Band bottom of a tetragonal array of quantum dots with space group P4₃

A particle in the infinite continuum has H = −∇²/(4π²) + V. The cell is spanned by perpendicular vectors of lengths 1, 1 and 1.25. With centres in fractional coordinates, V = −1.5 in balls of radius 0.17 centred at (0.05, 0.4, 0.2), (0.4, 0.95, 0.45), (0.6, 0.05, 0.95) and (0.95, 0.6, 0.7); V = −3 in balls of radius 0.08 centred at (0.3, 0.3, 0.7), (0.3, 0.7, 0.95), (0.7, 0.3, 0.45) and (0.7, 0.7, 0.2); and V = 0 elsewhere. Bound its least energy E₀.

Bounds are rounded outwards (lower ones down, upper ones up), and each term in a sum's upper bound is rounded up. Percentage widths come from the printed numbers.

The balls fill f = 4×(4π/3)×0.17³/1.25 ≈ 0.0658545 and 4×(4π/3)×0.08³/1.25 ≈ 0.0068629 of the cell. So ⟨V⟩ ≈ −0.1193705, its variance is σ² ≈ 0.19569, and −3 ≤ E₀ ≤ −0.1193. Wave vectors are listed in the reciprocal basis, so exp(2πi G·r) is periodic for integers G = (h, j, l), and |G|² = h² + j² + 0.64l². The ground state is periodic, and every wave but the constant has kinetic energy t = |G|² ≥ 0.64. Temple's bound fails, since 0.64 − 3 doesn't exceed ⟨V⟩. Capping all those t at 0.64 lowers H to 0.64 + V minus 0.64 times the projector on the constant. So E is a lower bound if 0.64 + V − E is positive, with harmonic mean at least 0.64. At E = −2.3657 that mean is 1/(0.0658545/1.5057 + 0.0068629/0.0057 + 0.9272826/3.0057) ≈ 0.64257.

The Fourier coefficients are V(G) = Σ V f F S, where F = 3(sin x − x cos x)/x³ at x = 2π|G| × radius, and S is the mean of exp(−2πi G·r) over the centres. Let w sum |V(G)|² over a set of equivalent G, so that by Parseval the w total σ². Among the first shells, it vanishes for (0, 0, 1) and (0, 0, 2). Off the constant, H ≥ t − 3, so by the Schur complement any E below −2.36 with Σ w/(t − 3 − E) ≤ ⟨V⟩ − E is a lower bound. Try E = −2.3601, with F and w calculated from unrounded values:

G | count | t | x | F | S | w | w/(t − 0.6399) ≤
(1, 0, 0) | 4 | 1 | 1.07, 0.50 | 0.890, 0.975 | 0.071, −0.309 | 7.75×10⁻⁹ | 0.00001
(1, 0, 1) | 8 | 1.64 | 1.37, 0.64 | 0.825, 0.959 | −0.238 + 0.232i, 0.599 − 0.305i | 0.00178 | 0.00178
(1, 1, 0) | 4 | 2 | 1.51, 0.71 | 0.790, 0.950 | −0.769, 0.095 | 0.01352 | 0.00995
(1, 1, 1) | 8 | 2.64 | 1.74, 0.82 | 0.729, 0.935 | −0.272 + 0.337i, −0.280 − 0.091i | 0.00905 | 0.00453
(1, 0, 2) | 8 | 3.56 | 2.02, 0.95 | 0.649, 0.913 | −0.712 − 0.517i, 0 | 0.02543 | 0.00871
(2, 0, 0) | 4 | 4 | 2.14, 1.01 | 0.612, 0.903 | 0.559, −0.809 | 0.00141 | 0.00042

The remaining 0.1445, or 74% of σ², has t ≥ 4.56 and adds at most 0.03687. The total, 0.06227, is under ⟨V⟩ − E ≥ 2.24072, so E₀ ≥ −2.3601, which beats −2.3657.

Now keep all waves below t = Λ, and write [g] for a function's matrix in them. Schur's bound subtracts ([V²] − [V]²)/(Λ − 3 − E) from [V]. Capping the kinetic energy at Λ replaces [V] by [1/(Λ + V − E)]⁻¹ − Λ + E, since a positive g is at least [1/g]⁻¹. Either way, E is a lower bound if t plus that matrix has no eigenvalue below E.

waves | Λ | Ritz (upper) | Schur | capped | width/(⟨V⟩ − E₀) | time
1 | 0.640 | −0.11 | −2.45 | −2.37 | 5590% | 4 ms
19 | 2.56 | −0.12 | −0.79 | −0.59 | 1163% | 7 ms
41 | 4.56 | −0.141 | −0.247 | −0.206 | 161% | 8 ms
139 | 9.64 | −0.154 | −0.174 | −0.171 | 42% | 50 ms
399 | 18.2 | −0.1586 | −0.1646 | −0.1640 | 13% | 0.6 s
1011 | 33.4 | −0.1598 | −0.1620 | −0.1618 | 4.9% | 11 s

So −0.1618 ≤ E₀ ≤ −0.1598. The table's percentages take ⟨V⟩ − E₀ as 0.0404295. From 139 waves on, the width falls about as Λ^−1.7. The Ritz state has kinetic energy 0.053, and 12% and 0.85% of its weight in the two sets of balls, which fill 6.6% and 0.69%.

Second-order perturbation theory has Σw/t ≈ 8×10⁻⁹ + 0.00109 + 0.00676 + 0.00343 + 0.00714 + 0.00035, plus at most 0.03169. Its energy, in [−0.1699, −0.1381], isn't placed on either side of E₀ by these bounds.

At other strengths:

V scaled by | ⟨V⟩ | capped, one wave | E₀ from 399 waves
−1 | 0.1194 | 0.0336 | [0.0929, 0.0958]
0.25 | −0.0298 | −0.1420 | [−0.03208, −0.03182]
1 | −0.1194 | −2.3657 | [−0.1640, −0.1586]
4 | −0.4775 | −11.3647 | [−2.06, −1.92]